Heat-bath dynamics of a binary source with two bits of memory

A doubly infinite stationary sequence of bits continues with a 1 after 00, 01, 10 and 11 with probabilities 2/3, 1/4, 3/4 and 1/2. At rate 1 each site is redrawn given all the others. Bound the generator's gap Δ in equilibrium.

All bounds are rounded outwards (lower ones down, upper ones up), and net rates are rounded down. The percentage width comes from the printed bounds, as does the percentage after “at least”, which is rounded down.

Minus the generator is H = Σhᵢ, with projectors hᵢ = 1 − (conditional average over site i). In each context, with a dot for that site, the odds of 0:1 are
8:27 in 00·00
16:81 in 00·01 10·00
2:1 in 00·10 01·00
2:3 in 00·11 11·00
4:3 in 01·01 10·10
27:4 in 01·10
9:4 in 01·11 11·10
32:243 in 10·01
4:9 in 10·11 11·01
3:4 in 11·11

Path coupling gives Δ ≥ κ if a one-site difference between two copies always heals faster, by κ, than it spreads. It spreads to a neighbour at the difference of that neighbour's two flip rates. The worst contexts, one for each net rate:
context | healing rate | spreading rates at offsets −2,−1,1,2 | net
0000·0001 | 1 | 216/3395, 46/105, 46/105, 1296/26675 | 67/5775
0001·0010 | 1 | 4/15, 46/105, 684/3575, 2/21 | 31/3575
1001·1001 | 1 | 24/91, 114/485, 114/485, 24/91 | 0.00242
0000·0011 | 1 | 216/3395, 46/105, 276/679, 6/65 | −0.000507
0000·0000 | 1 | 216/3395, 46/105, 46/105, 216/3395 | −1/291
So it fails.

H² is H plus anticommutators, and only nearby ones can be negative. They obey {hᵢ,hⱼ} ≥ −c(hᵢ + hⱼ), with c the largest canonical correlation below 1 between the two sites, given the rest. The leading cases at each distance, one for each nonzero value:
context | joint weights | c²
00··00 | [[16,54], [54,27]] | 2484²/(70·81·70·81) = 2116/11025
00··01 | [[32,162], [108,81]] | 14904²/(194·189·140·243) = 4232/23765
00··10 | [[16,8], [81,12]] | 456²/(24·93·97·20) = 722/15035
00··11 | [[16,24], [81,36]] | 1368²/(40·117·97·60) = 2166/31525
01··01 | [[32,243], [16,36]] | 2736²/(275·52·48·279) = 4332/110825
10··01 | [[64,324], [324,243]] | 89424²/(388·567·388·567) = 76176/461041
10··11 | [[32,48], [243,108]] | 8208²/(80·351·275·156) = 12996/232375
00·1·00 | [[4,2], [2,3]] | 8²/(6·5·6·5) = 16/225
00·1·01 | [[8,6], [4,9]] | 48²/(14·13·12·15) = 32/455
00·1·10 | [[54,8], [27,12]] | 432²/(62·39·81·20) = 96/2015
01·0·10 | [[8,4], [4,3]] | 8²/(12·7·12·7) = 4/441
01·1·01 | [[108,81], [16,36]] | 2592²/(189·52·124·117) = 0.0471
01·1·10 | [[243,36], [36,16]] | 2592²/(279·52·279·52) = 0.0319
10·1·01 | [[16,12], [12,27]] | 288²/(28·39·28·39) = 0.0696
So c ≤ 46/105 and 4/15 at distances 1 and 2: H² ≥ (1 − 2Σc)H has coefficient −0.410 and fails.

The transfer matrix on 00, 01, 10, 11 is [[4,8,0,0], [0,0,9,3], [3,9,0,0], [0,0,6,6]]/12. From (3x − 1)(x − 1)(16x² + 8x − 1) = 0 its top eigenvalue is 1, with left vector (3, 8, 8, 4) and right (1, 1, 1, 1). So P(000) = 1/23, P(001) = 2/23, P(010) = 6/23, P(011) = 2/23, P(100) = 2/23, P(101) = 6/23, P(110) = 2/23, P(111) = 2/23.

Upper bounds. A test function Σₓe^(ikx)uₓ gives Δ ≤ f/S, its Dirichlet form over its variance, per site. Below, [w] is 1 where the string w occurs and 0 elsewhere. For u = [0] at k = π, f sums probability × rate × |change|² over one direction of each move that contributes: 00(1→0)00 3/184 × 8/35 × 1; 00(1→0)01 9/184 × 16/97 × 1; 00(1→0)10 1/92 × 2/3 × 1; 00(1→0)11 1/92 × 2/5 × 1; 10(1→0)00 9/184 × 16/97 × 1; 10(1→0)01 27/184 × 32/275 × 1; 10(1→0)10 3/92 × 4/7 × 1; 10(1→0)11 3/92 × 4/13 × 1; 01(1→0)00 1/92 × 2/3 × 1; 01(1→0)01 3/92 × 4/7 × 1; 01(1→0)10 1/46 × 27/31 × 1; 01(1→0)11 1/46 × 9/13 × 1; 11(1→0)00 1/92 × 2/5 × 1; 11(1→0)01 3/92 × 4/13 × 1; 11(1→0)10 1/46 × 9/13 × 1; 11(1→0)11 1/46 × 3/7 × 1. S is the Fourier sum of the covariances at all distances, and both come from unrounded values. The best few distinct bounds from each length of string, with k the best multiple of π/2 or π/3 for each u:
u | mean | covariance at distance 0, 1, … | k | S | f | Δ ≤
[0] | 11/23 | 132/529, −52/529, 40/529 | π | 130/161 | 0.176 | 0.218
[01] | 8/23 | 120/529, −64/529, 79/1058 | π | 136/161 | 0.256 | 0.304
[11] | 4/23 | 76/529, 30/529, 7/529 | 0 | 0.303 | 0.314 | 1.04
[010] | 6/23 | 102/529, −36/529, 333/4232 | π | 219/322 | 0.195 | 0.287
[101] | 6/23 | 102/529, −36/529, 333/4232 | π | 114/161 | 0.200 | 0.283
[0101] | 9/46 | 333/2116, −81/2116, 0.0718, −81/2116 | π | 369/644 | 0.219 | 0.383
Optimizing u on 3, 4, 5, 7, 9 sites (4, 8, 16, 64, 256 parameters, 0.5 s) gives Δ ≤ 0.2172, 0.2170, 0.2169, 0.2169, 0.2169 at k = π.

Lower bounds. Let εₘ be the least nonzero level of m consecutive terms with the worst fixed boundary. Terms more than 2 apart commute, so their products are ≥ 0, and ‖h‖ ≤ 1. Squaring the block and adding its translates, as Knabe did, then gives Δ ≥ (mεₘ − 2²)/(m − 2), which no length below makes positive. A semidefinite program also finds a γ for which H² − γH splits into positive m-term pieces and positive distant products, so Δ ≥ γ.
m | largest matrix | εₘ ≥ | that boundary | unknowns in the program | γ | seconds
3 | 8 | 0.4775 | 00…00 | 96 | 0.200 | 0.08
4 | 16 | 0.3828 | 00…00 | 448 | 0.2127 | 0.1
5 | 32 | 0.3507 | 00…00 | 1920 | 0.2139 | 2
6 | 64 | 0.3161 | 00…00 | – | not run | 0.04
7 | 128 | 0.2994 | 00…00 | – | not run | 0.1
8 | 256 | 0.2830 | 00…00 | – | not run | 0.5

So 0.2139 ≤ Δ ≤ 0.2169, a width of 1.4% of the upper bound. The level ε₈ exceeds Δ by at least 30%.